Ground-state phase diagram of the Ising model on the rectangular lattice

The infinite rectangular lattice consists of the integer points (x, y), with metric R² = x² + 2y². Each site has a spin σ = ±1, and H = Σ J σᵢσⱼ − Σ h σᵢ, counting each pair once, with couplings labelled by symmetry class.

class | R² | example | pairs per site
1 | 1 | (0,0) to (1,0) | 1
2 | 2 | (0,0) to (0,1) | 1
7 | 9 | (0,0) to (1,2) | 2

Bound the ground-state energy per site, E₀, for all real J₁, J₂, J₇ and h.

With spatial averages M = ⟨σ⟩ and C = ⟨σᵢσⱼ⟩, the energy per site is E = −hM + J₁C₁ + J₂C₂ + 2J₇C₇. An inequality that holds in every state of a small cluster can be averaged over all the cluster's symmetry images. That makes it a linear constraint on these moments in any configuration, periodic or not. Below, a, b, c, … are the values on a cluster's sites, in order, and brackets give the classes of their pairs. A star marks the image under reversal of all spins.

On the pair a (0,0), b (1,2) [in class 7], L₁ = ⟨(1−a)(1−b)⟩ = 1 − 2M + C₇ ≥ 0.
On (0,0), (0,1) [in class 2], L₂ = ⟨(1−a)(1−b)⟩ = 1 − 2M + C₂ ≥ 0.
On (0,0), (1,0) [in class 1], L₃ = ⟨(1−a)(1−b)⟩ = 1 − 2M + C₁ ≥ 0.
On the 4-site cluster a (1,0), b (0,0), c (0,1), d (0,2) [ab in class 1; bc, cd in 2; da in 7], one of a = b, b = c, c = d, d ≠ a must fail. Their failure rates obey (1 − C₁)/2 + 2(1 − C₂)/2 + (1 + C₇)/2 ≥ 1, or L₄ = 2 − C₁ − 2C₂ + C₇ ≥ 0.
On the parallelogram a (1,0), b (0,0), c (0,−1), d (1,1) [ab in 1; bc, da in 2; cd in 7], one of a = b, b ≠ c, c ≠ d, d ≠ a must fail. Their failure rates obey (1 − C₁)/2 + 2(1 + C₂)/2 + (1 + C₇)/2 ≥ 1, or L₅ = 2 − C₁ + 2C₂ + C₇ ≥ 0.
On the parallelogram a (1,0), b (1,1), c (0,−1), d (0,0) [da in 1; ab, cd in 2; bc in 7], one of a = b, b = c, c = d, d ≠ a must fail. Their failure rates obey 2(1 − C₂)/2 + (1 − C₇)/2 + (1 + C₁)/2 ≥ 1, or L₆ = 2 + C₁ − 2C₂ − C₇ ≥ 0.
On a (0,0), b (1,0), c (0,1), d (1,1), e (0,2), add these lines, whose means follow the arrows:
  −(a + b + c + d) → −4M
  ab + cd → 2C₁
  2ce + ac + bd → 4C₂
  −2be → −2C₇
  ad − bc → 0, in a further class 3, with R² = 3
Over 2⁵ states the least sum is −4, so L₇ = 2 − 2M + C₁ + 2C₂ − C₇ ≥ 0.

These and their starred images, with the obvious 1 − C₁ ≥ 0 and 1 − C₇ ≥ 0, enclose a polytope with 11 vertices, listed here up to reversal. As E is linear, its least value at a vertex bounds E₀ from below.

vertex | k with Lₖ = 0 | M | C₁ | C₂ | C₇ | E
I | 1, 2, 3, 4, 6 | 1 | 1 | 1 | 1 | J₁ + J₂ + 2J₇ − h
II | 2, 2*, 5, 7, 7* | 0 | 1 | −1 | 1 | J₁ − J₂ + 2J₇
III | 1, 1*, 3, 3*, 4, 6 | 0 | −1 | 1 | −1 | J₂ − J₁ − 2J₇
IV | 1, 1*, 2, 2*, 3, 3*, 5, 7, 7* | 0 | −1 | −1 | −1 | −J₁ − J₂ − 2J₇
V | 1, 2, 5 | 1/3 | 1 | −1/3 | −1/3 | (3J₁ − J₂ − 2J₇ − h)/3
VI | 2, 3, 7 | 1/2 | 0 | 0 | 1 | (4J₇ − h)/2
VII | 1, 1*, 4, 5 | 0 | 1 | 0 | −1 | J₁ − 2J₇
VIII | 3, 3*, 6, 7, 7* | 0 | −1 | 0 | 1 | 2J₇ − J₁

Periodic structures realize these:
I: σ = +1 everywhere.
II: σ = −1 only where y ≡ 0 mod 2 (2-site cell).
III: σ = −1 only where x ≡ 0 mod 2 (2-site cell).
IV: σ = −1 only where x + y ≡ 0 mod 2 (2-site cell).
V: σ = −1 only where y ≡ 0 mod 3 (3-site cell).
VI: σ = −1 only where 2x + y ≡ 0 mod 4 (4-site cell).
VII: σ = −1 only where y ≡ 0, 1 mod 4 (4-site cell).
VIII: σ = −1 only where 2x + y ≡ 0, 1 mod 4 (4-site cell).

As all 11 are realized, the bound is always exact. A realized vertex is a ground state wherever no adjacent vertex (in brackets) is lower, for example:
VI: 2J₁ + 2J₂ ≥ h (I), 2J₁ + h ≥ 2J₂ (II), h ≥ 2J₁ + 2J₂ + 8J₇ (IV), h ≥ 2J₁ (VIII).
VII: J₂ + 4J₇ ≥ h (I), J₂ + 4J₇ + h ≥ 0 (I*), J₂ ≥ 2J₁ (III), 2J₁ + J₂ ≤ 0 (IV), 4J₇ ≥ J₂ + h (V), 4J₇ + h ≥ J₂ (V*).
VIII: 2J₁ + J₂ ≥ h (I), 2J₁ + J₂ + h ≥ 0 (I*), 2J₁ ≥ J₂ (II), J₂ ≥ 4J₇ (III), J₂ + 4J₇ ≤ 0 (IV), 2J₁ ≥ h (VI), 2J₁ + h ≥ 0 (VI*).

The last table starts from the box in which each moment has its own range, and admits the Lₖ by cluster size. It counts the region's vertices and those that a structure realizes. The searches whose results were kept took 0.02 s, with candidate clusters and inequalities already listed.

inequalities | vertices | realized | relative volume
none | 16 | 2 | 5.24
up to 2 sites | 9 | 5 | 1.31
up to 4 sites | 10 | 9 | 1.05
up to 5 sites | 11 | 11 | 1.00